Is there a gap in a weighted Motzkin chain?

Each site of an infinite chain has the states |0⟩, |u⟩, |d⟩, and H = Σhᵢ, where hᵢ acts on 2 consecutive sites as P₁ + P₂ + P₃, with orthogonal projectors on
P₁: |0u⟩ − |u0⟩
P₂: |d0⟩ − |0d⟩
P₃: 2|00⟩ − 3|ud⟩
Bound Δ, the infimum of the positive spectrum over all finite defects and domain walls between zero-energy states.

Lower bounds on the levels εₘ are rounded down.

The moves conserve the count N(u) − N(d). Up to period 3, the repeating patterns on which no term acts are u and d.

On 3 sites, h₁+h₂ splits the strings on which it acts into connected classes:
000 0ud u0d ud0: [[16,−12,0,−12], [−12,31,−13,0], [0,−13,26,−13], [−12,0,−13,31]]/26, eigenvalues 0, 21/26, 31/26, 2
00u 0u0 u00 uud udu (and 1 more with this spectrum): [[21,−13,0,0,−12], [−13,26,−13,0,0], [0,−13,21,−12,0], [0,0,−12,18,0], [−12,0,0,0,18]]/26, characteristic polynomial x(26x² − 39x + 9)(26x² − 65x + 35), eigenvalues 0, (39 − 3√65)/52, (65 − 3√65)/52, (39 + 3√65)/52, (65 + 3√65)/52
0uu u0u uu0 (and 2 more with this spectrum): [[1,−1,0], [−1,2,−1], [0,−1,1]]/2, eigenvalues 0, 1/2, 3/2

Lower bounds. Let εₘ be the least nonzero level of m consecutive terms with open ends. Terms more than 1 apart commute, so their products are ≥ 0, and ‖h‖ ≤ 1. Squaring the block and adding its translates, as Knabe did, then gives Δ ≥ (mεₘ − 1)/(m − 1), which no length below makes positive. A semidefinite program also looks for a γ for which H² − γH splits into positive m-term pieces and positive distant products, so Δ ≥ γ.
m | largest matrix | εₘ ≥ | in the class of | unknowns in the program | γ | seconds
2 | 5 | 0.2848 | 00u | 3 | fails (≈ −0.43) | 0.03
3 | 12 | 0.1268 | 000u | 35 | fails (≈ −0.10) | 0.05
4 | 30 | 0.0669 | 0000u | 300 | fails (≈ −0.039) | 0.2
5 | 76 | 0.0394 | 00000u | – | not run | 0.07
6 | 196 | 0.0250 | 000000u | – | not run | 0.2

Upper bounds. H maps a finite defect in such patterns only to other shapes and positions of it, and any positive level among these is at least Δ (z is the Bloch phase per step, tried at ±1). A search of hundreds of defects for low levels gave this example:
- …uuu 0 uuu… only hops, in steps of 1. On it 2H = 2 − z − z⁻¹. Its rank is 0 at z = 1 but 1 at z = −1. So a band rises continuously from zero, as about 0.50 times the squared change in wave number.

Hence Δ = 0, and no block of any length could give a positive bound.